Bounds on the lowest ²B₁ and ⁴B₁ levels of He₂H₂³⁺ (pair of crossed bonds 3R/2 apart, R = 1.5 bohr)

Three electrons move in the continuum around fixed nuclei: the bonds He(1)–He(2) and H(1)–H(2) have length R and are perpendicular to each other and to the line between their midpoints, which are 3R/2 apart, where R = 1.5. In atomic units Ĥ = h₁ + h₂ + h₃ + 1/r₁₂ + 1/r₁₃ + 1/r₂₃, with h = −∇²/2 − 2/r_He(1) − 2/r_He(2) − 1/r_H(1) − 1/r_H(2). Energies omit the nuclear repulsion, 1/1.5 + 4/1.5 + 4·2/2.4875 ≈ 6.549. The point group is C2v, with He(1) at (0.75, 0, −0.75), He(2) at (−0.75, 0, −0.75), H(1) at (0, 0.75, 1.50) and H(2) at (0, −0.75, 1.50). In each of the sectors ²B₁ (transforming like x) and ⁴B₁, the levels are E₀ ≤ E₁ ≤ …, with each multiplet counted once. Enclose E₀.

Bounds are rounded outwards (lower ones and ρ down, upper ones up). Percentage gaps come from the printed numbers.

The simplest bound unites the centres. With the hydrogen-like g_A = −∇²/2 − 6/r_A, h = (1/3)g_He(1) + (1/3)g_He(2) + (1/6)g_H(1) + (1/6)g_H(2), so dropping the repulsion and filling each g's shells gives at least −40.5 for doublets (1s² 2s) and −27 for quartets (1s 2s 2p). The states of h below −0.87 are counted by the eigenvalues above 1 of its Birman–Schwinger kernel. Expanding that in 2024 Sturmians, with a bound on the rest, shows that eigenvalue number 29 is at most 0.965, so there are only 28: 12×a₁ + 7×b₁ + 6×b₂ + 3×a₂. Gaussian orbitals |i⟩ approximate those, and 2×b₂ + 3×a₁ + 2×b₁ + a₂ more allow for correlation. Bounds on their residuals prove h ≥ Σ eᵢ|i⟩⟨i| − 0.87(1 − P), where P projects on all 36. These are the main ones used below, with their radius about the centre of charge, their mean inverse distance from each kind of centre (which shows where they sit) and their e:

orbital | √⟨r²⟩ | ⟨1/r_He(1)⟩ | ⟨1/r_H(1)⟩ | e
1a₁ | 1.19 | 1.37 | 0.42 | −4.481
1b₁ | 1.36 | 1.43 | 0.40 | −3.607
2a₁ | 1.66 | 0.54 | 0.95 | −2.952
1b₂ | 1.77 | 0.61 | 0.55 | −2.417
3a₁ | 2.1 | 0.62 | 0.53 | −2.090
2b₁ | 2.2 | 0.52 | 0.54 | −1.891
4a₁ | 2.4 | 0.56 | 0.41 | −1.869
5a₁ | 2.3 | 0.61 | 0.42 | −1.713
1a₂ | 2.4 | 0.51 | 0.38 | −1.611
3b₁ | 2.9 | 0.52 | 0.29 | −1.528

Without repulsion a configuration has its bare energy, the sum of its e. Bazley's projection restores part of the repulsion: by Cauchy–Schwarz, 1/r₁₂ is at least the operator that is (Q r₁₂ Q)⁻¹ on a set Q of orbital pairs and 0 elsewhere. One use of it is to split Ĥ into pairs, as half the sum of hᵢ + hⱼ + 2/rᵢⱼ. Each term is then above −6.861 (³B₁) as a triplet and −7.275 (¹A₁) as a singlet. That gives (3/4)(−6.861 − 7.275) ≥ −10.602 for doublets, which have on average 3/2 pairs of each kind, and (3/2)(−6.861) ≥ −10.292 for quartets, whose three pairs are all triplets. With the three projected repulsions kept together, a state with an electron outside P is only known to lie above the other two electrons' bound plus that electron's −0.87. That is a ceiling on the bounds, at −8.055 − 0.87 = −8.925 for doublets and −7.461 − 0.87 = −8.331 for quartets. With all pairs in Q, the sectors with the lowest bounds are:

sector | lowest configuration | bare | configurations | E₀ ≥
²B₁ | (1a₁)² 1b₁ | −4.481 − 4.481 − 3.607 = −12.569 | 3945 | −10.184
²A₁ | (1a₁)² 2a₁ | −4.481 − 4.481 − 2.952 = −11.914 | 4111 | −10.071
²B₂ | (1a₁)² 1b₂ | −4.481 − 4.481 − 2.417 = −11.379 | 3824 | −9.469
²A₂ | (1a₁)² 1a₂ | −4.481 − 4.481 − 1.611 = −10.573 | 3660 | ceiling
⁴B₁ | 1a₁ 1b₁ 2a₁ | −4.481 − 3.607 − 2.952 = −11.040 | 1815 | −9.507
⁴A₂ | 1a₁ 1b₁ 1b₂ | −4.481 − 3.607 − 2.417 = −10.505 | 1760 | −8.898
⁴A₁ | 1a₁ 1b₁ 2b₁ | −4.481 − 3.607 − 1.891 = −9.979 | 1793 | −8.540
⁴B₂ | 1a₁ 2a₁ 1b₂ | −4.481 − 2.952 − 2.417 = −9.850 | 1772 | −8.424

The next bare energies in ²B₁ are 1a₁ 1b₁ 2a₁ at −11.040, (1a₁)² 2b₁ at −10.853 and (1a₁)² 3b₁ at −10.490. The next bare energies in ⁴B₁ are 1a₁ 1b₁ 3a₁ at −10.178, 1a₁ 1b₁ 4a₁ at −9.957 and 1a₁ 1b₁ 5a₁ at −9.801. With Q limited to pairs of the lowest orbitals (54 s in all), the ceiling and the first two levels' bounds are:

orbitals | ²B₁ ceiling | E₀ ≥ | E₁ ≥ | ⁴B₁ ceiling | E₀ ≥ | E₁ ≥
2 | −9.001 | −10.462 | −10.354 | −8.379 | −10.462 | −9.600
3 | −8.995 | −10.353 | −10.017 | −8.378 | −9.599 | −9.590
4 | −8.993 | −10.351 | −10.015 | −8.378 | −9.599 | −9.590
6 | −8.986 | −10.342 | −10.008 | −8.378 | −9.582 | −9.378
9 | −8.971 | −10.304 | −9.630 | −8.362 | −9.558 | −8.982
13 | −8.967 | −10.289 | −9.498 | −8.358 | −9.546 | −8.711
28 | −8.959 | −10.268 | −9.485 | −8.352 | −9.535 | −8.590
32 | −8.943 | −10.228 | −9.464 | −8.339 | −9.517 | −8.567
36 | −8.925 | −10.184 | −9.451 | −8.331 | −9.507 | −8.553

For a normalized ψ of K symmetrized correlated Gaussians, λ = ⟨Ĥ⟩ is an upper bound and r = (Ĥ − λ)ψ is the residual. If λ < ρ ≤ E₁, then (Ĥ − E₀)(Ĥ − ρ) ≥ 0, which gives Temple's E₀ ≥ λ − ‖r‖²/(ρ − λ). Even with half its kinetic energy, h is certified to stay above −7. So with T the electrons' kinetic energy and any s > 0, Ĥ + c ≥ (T + s)/2 for c = 21 + s/2. Dividing the product by Ĥ + c discounts the residual's short wavelengths, and gives the weighted bound E₀ ≥ λ − μ(ρ + c)/(ρ − λ) for a certified μ ≥ 2⟨r|(T + s)⁻¹|r⟩. Both norms are rounded up far enough to cover the rounding of λ.

²B₁ has ρ = −9.451, s = 5 and c = 23.5:

K | λ | ‖r‖² | μ | Temple's bound | weighted bound | seconds
2 | −9.836 | 11.1 | 0.291 | −38.7 | −20.455 | 0.4
4 | −9.958 | 8.23 | 0.151 | −26.2 | −14.143 | 0.9
8 | −10.023 | 6.44 | 0.0674 | −21.3 | −11.679 | 2.1
16 | −10.060 | 4.71 | 0.0330 | −17.80 | −10.822 | 5.9
32 | −10.074 | 2.89 | 0.0130 | −14.72 | −10.368 | 17
64 | −10.0791 | 1.58 | 0.00365 | −12.60 | −10.1608 | 62
128 | −10.0806 | 0.860 | 0.00103 | −11.45 | −10.1036 | 210

In the last row ρ − λ = 0.6296, so the weighted bound subtracts 0.00103·14.049/0.6296 ≤ 0.0230.

⁴B₁ has ρ = −8.553, s = 5 and c = 23.5:

K | λ | ‖r‖² | μ | Temple's bound | weighted bound | seconds
2 | −9.308 | 10.3 | 0.239 | −23.0 | −14.040 | 0.3
4 | −9.411 | 6.84 | 0.0948 | −17.39 | −11.063 | 0.6
8 | −9.445 | 3.89 | 0.0385 | −13.81 | −10.091 | 1.6
16 | −9.469 | 2.42 | 0.0157 | −12.12 | −9.726 | 4.1
32 | −9.4764 | 1.77 | 0.00449 | −11.40 | −9.5491 | 15
64 | −9.4782 | 0.897 | 0.00120 | −10.448 | −9.4976 | 55
128 | −9.47875 | 0.631 | 0.000304 | −10.161 | −9.48366 | 210

In the last row ρ − λ = 0.92575, so the weighted bound subtracts 0.000304·14.947/0.92575 ≤ 0.00491.

Here are the lower bounds together. In brackets is each one's gap to the best upper bound, relative to the ionization energy (the ion's ground energy, from a separate trial function, less this level's upper bound: −8.009 + 10.080 = 2.071 for ²B₁) and the mean electron repulsion (1.477 for ⁴B₁).

method | ²B₁ | ⁴B₁
united centres | −40.5 (1469%) | −27 (1186%)
bare | −12.569 (120%) | −11.040 (106%)
pairs | −10.602 (25%) | −10.292 (55%)
Bazley, 36 orbitals | −10.184 (5.0%) | −9.507 (1.9%)
Temple | −11.45 (66%) | −10.161 (46%)
weighted | −10.1036 (1.1%) | −9.48366 (0.33%)
E₀ ∈ | [−10.1036, −10.0806] | [−9.48366, −9.47875]

⁴B₁ − ²B₁ is in [0.59694, 0.62485], and the first row whose bound on ⁴B₁ proves that order is "Bazley, 36 orbitals". Adding at least 6.549 for the centres puts ²B₁ above −3.555, at least 1.292 above separated ground-state He + He⁺ + H⁺ + H⁺ (at most −(2 − 5/16)² − 2 ≤ −4.847, by a screened 1s² trial function). Adding at least 6.549 for the centres puts ⁴B₁ above −2.935, at least 1.565 above separated ground-state He⁺ + He⁺ + H + H⁺ (−2 − 2 − 1/2 = −4.5). The lowest doublet is ²B₁, as the same methods give ²A₁ ≥ −10.071, ²B₂ ≥ −9.469 and at least −8.925 in every other sector. The lowest quartet is ⁴B₁, as the same methods give ⁴A₂ ≥ −8.898, ⁴A₁ ≥ −8.540 and ⁴B₂ ≥ −8.424. The last trial functions have these means, which are not bounds (Σ runs over the electrons or their pairs, and equivalent centres are averaged):

state | kinetic energy | r₁₂ | Σ1/rᵢⱼ | Σ1/r_He(1) | Σ1/r_H(1)
²B₁ | 5.317 | 1.70 | 2.232 | 3.756 | 1.303
⁴B₁ | 5.505 | 2.32 | 1.477 | 3.204 | 1.822